Sums of squares for the gap of a spin-2 chain with a deformed double valence bond

On an infinite chain with the spin-2 states |2⟩, |1⟩, |0⟩, |−1⟩, |−2⟩, Ω has amplitudes ⋯A(s₁)A(s₂)⋯, where
A(2) = [[0,0,6], [0,0,0], [0,0,0]]
A(1) = [[0,1,0], [0,0,−1], [0,0,0]]
A(0) = [[1,0,0], [0,−2,0], [0,0,1]]
A(−1) = [[0,0,0], [−1,0,0], [0,1,0]]
A(−2) = [[0,0,0], [0,0,0], [1,0,0]]
In H = Σhᵢ, each h projects 2 adjacent sites on the kernel of their density matrix in Ω. Bound the bulk gap Δ.

All bounds are rounded outwards (lower ones down, upper ones up).

The entries of A(s₁)A(s₂) give the 2-site states that occur in Ω:
(1,1): 6|2,−2⟩ − |1,−1⟩ + |0,0⟩
(1,2): 6|2,−1⟩ − 2|1,0⟩ + |0,1⟩
(1,3): 6|2,0⟩ − |1,1⟩ + 6|0,2⟩
(2,1): −|1,−2⟩ + 2|0,−1⟩ − |−1,0⟩
(2,2): −|1,−1⟩ + 4|0,0⟩ − |−1,1⟩
(2,3): −|1,0⟩ + 2|0,1⟩ − 6|−1,2⟩
(3,1): |0,−2⟩ − |−1,−1⟩ + |−2,0⟩
(3,2): |0,−1⟩ − 2|−1,0⟩ + |−2,1⟩
(3,3): |0,0⟩ − |−1,1⟩ + 6|−2,2⟩
They span 9 of 25 dimensions. Products of length 2 span all 3×3 matrices and 3 sites have exactly 9 zero-energy states. So on any longer stretch those differ only by their end indices, and Ω is the infinite chain's only one. The range of h, split into the parts P that it does not mix, is the orthogonal complement, spanned by these orthogonal vectors (squared norms in brackets):
P₁: φ₁ = |2,2⟩ (1); φ₂ = |2,1⟩ (1); φ₃ = |1,2⟩ (1); φ₄ = |−1,−2⟩ (1); φ₅ = |−2,−1⟩ (1); φ₆ = |−2,−2⟩ (1)
P₂: φ₇ = |2,0⟩ − |0,2⟩ (2); φ₈ = |2,0⟩ + 12|1,1⟩ + |0,2⟩ (146)
P₃: φ₉ = |2,−1⟩ + 2|1,0⟩ − 2|0,1⟩ − |−1,2⟩ (10); φ₁₀ = |2,−1⟩ + 6|1,0⟩ + 6|0,1⟩ + |−1,2⟩ (74)
P₄: φ₁₁ = |2,−2⟩ + 6|1,−1⟩ − 6|−1,1⟩ − |−2,2⟩ (74); φ₁₂ = |2,−2⟩ + 12|1,−1⟩ + 6|0,0⟩ + 12|−1,1⟩ + |−2,2⟩ (326)
P₅: φ₁₃ = |1,−2⟩ + |0,−1⟩ + |−1,0⟩ + |−2,1⟩ (4); φ₁₄ = 3|1,−2⟩ + |0,−1⟩ − |−1,0⟩ − 3|−2,1⟩ (20)
P₆: φ₁₅ = |0,−2⟩ + |−1,−1⟩ (2); φ₁₆ = |0,−2⟩ − |−1,−1⟩ − 2|−2,0⟩ (6)

The transfer map E(X) = ΣA(s)XA(s)ᵀ is [[1,1,36], [1,4,1], [1,1,1]] on X₁₁,X₂₂,X₃₃, [[−2,−1], [−1,−2]] on X₁₂,X₂₃ (likewise transposed) and 1 on X₁₃ (likewise transposed). From (x + 3)²(x + 1)²(x − 1)²(x³ − 6x² − 29x + 105) = 0 its top eigenvalue is λ = 7.985, with left eigenvector L = diag(1, 1.602, 5.383) and right R = diag(1, 0.2976, 0.1858). The next in modulus is −4.75, so the correlation length is 1.93.

Upper bound. Superpose, with phases zˣ = e^(ikx), the states in which site x has B in place of A, where B(2) = 0, B(1) = 0, B(0) = e₁₁ + e₃₃, B(−1) = −e₂₁ + e₃₂, B(−2) = 2e₃₁ in matrix units eᵢⱼ. A term of H feels only the copies with B under it, and each φ with N ≠ 0 contributes (from unrounded λ, L and R, here and below):
φ | N = ⟨φ|BA + zAB⟩ | tr(N†LNR)/‖φ‖²
φ₇ | (−6+6z)e₁₃ | 6.6875 − 6.6875 cos k
φ₈ | (6+6z)e₁₃ | 0.091609 + 0.091609 cos k
φ₉ | (−2+6z)e₁₂ + (6−2z)e₂₃ | 2.3804 − 1.4283 cos k
φ₁₀ | (6+6z)e₁₂ + (−6−6z)e₂₃ | 0.57903 + 0.57903 cos k
φ₁₁ | 6ze₁₁ + (6−6z)e₂₂ − 6e₃₃ | 1.4367 − 0.46374 cos k
φ₁₂ | (6+6z)e₁₁ + (−12−12z)e₂₂ + (6+6z)e₃₃ | 0.86279 + 0.86279 cos k
φ₁₃ | (−1−z)e₂₁ + (1+z)e₃₂ | 1.6018 + 1.6018 cos k
φ₁₄ | (1−3z)e₂₁ + (−3+z)e₃₂ | 1.6018 − 0.96108 cos k
φ₁₅ | ze₃₁ | 2.6916
φ₁₆ | (−2+z)e₃₁ | 4.4860 − 3.5888 cos k
The sum 22.42 − 9.994 cos k, over λ²tr(LR) = 157.9, is the energy per site: 0.2053 at k = π. Less their component 0.808 along Ω, copies 0,1,2,3 sites apart overlap by 0.700, −0.449, 0.368, −0.184, and the Fourier sum of all overlaps is the squared norm per site, 3.287. So Δ ≤ 0.0625. The single mode Σₓe^(ikx)(Oₓ − ⟨O⟩)Ω with O = Sᶻ and k = π gives 0.0625. Optimizing B on 1, 2, 3 sites (36, 180, 900 parameters, 10 s) gives Δ ≤ 0.0618, 0.0480, 0.0428 at k = π.

Lower bounds. Let εₘ be the least nonzero level of m consecutive terms with open ends. Terms more than 1 apart commute, so their products are ≥ 0, and ‖h‖ ≤ 1. Squaring the block and adding its translates, as Knabe did, then gives Δ ≥ (mεₘ − 1)/(m − 1), which no length below makes positive. More flexibly, a semidefinite program makes Σᵢⱼhᵢhⱼ/(m − |i − j|) − γΣhᵢ/m + Y⊗1 − 1⊗Y ≥ 0 on the block, where Y acts on the excited states of m − 1 terms, within each class of strings that they connect. Over all translates Y cancels and only distant products are missing, so H² ≥ γH and Δ ≥ γ.
m | largest matrix | εₘ ≥ | unknowns in Y | γ | seconds
2 | 19 | 0.0254 | 21 | fails (≈ −0.90) | 0.08
3 | 85 | 0.0294 | 768 | fails (≈ −0.052) | 1
4 | 381 | 0.0285 | – | not run | 0.8

So Δ ≤ 0.0428, and none of these lower bounds is positive. A ring of 6 sites has gap 0.0200 (uncertified).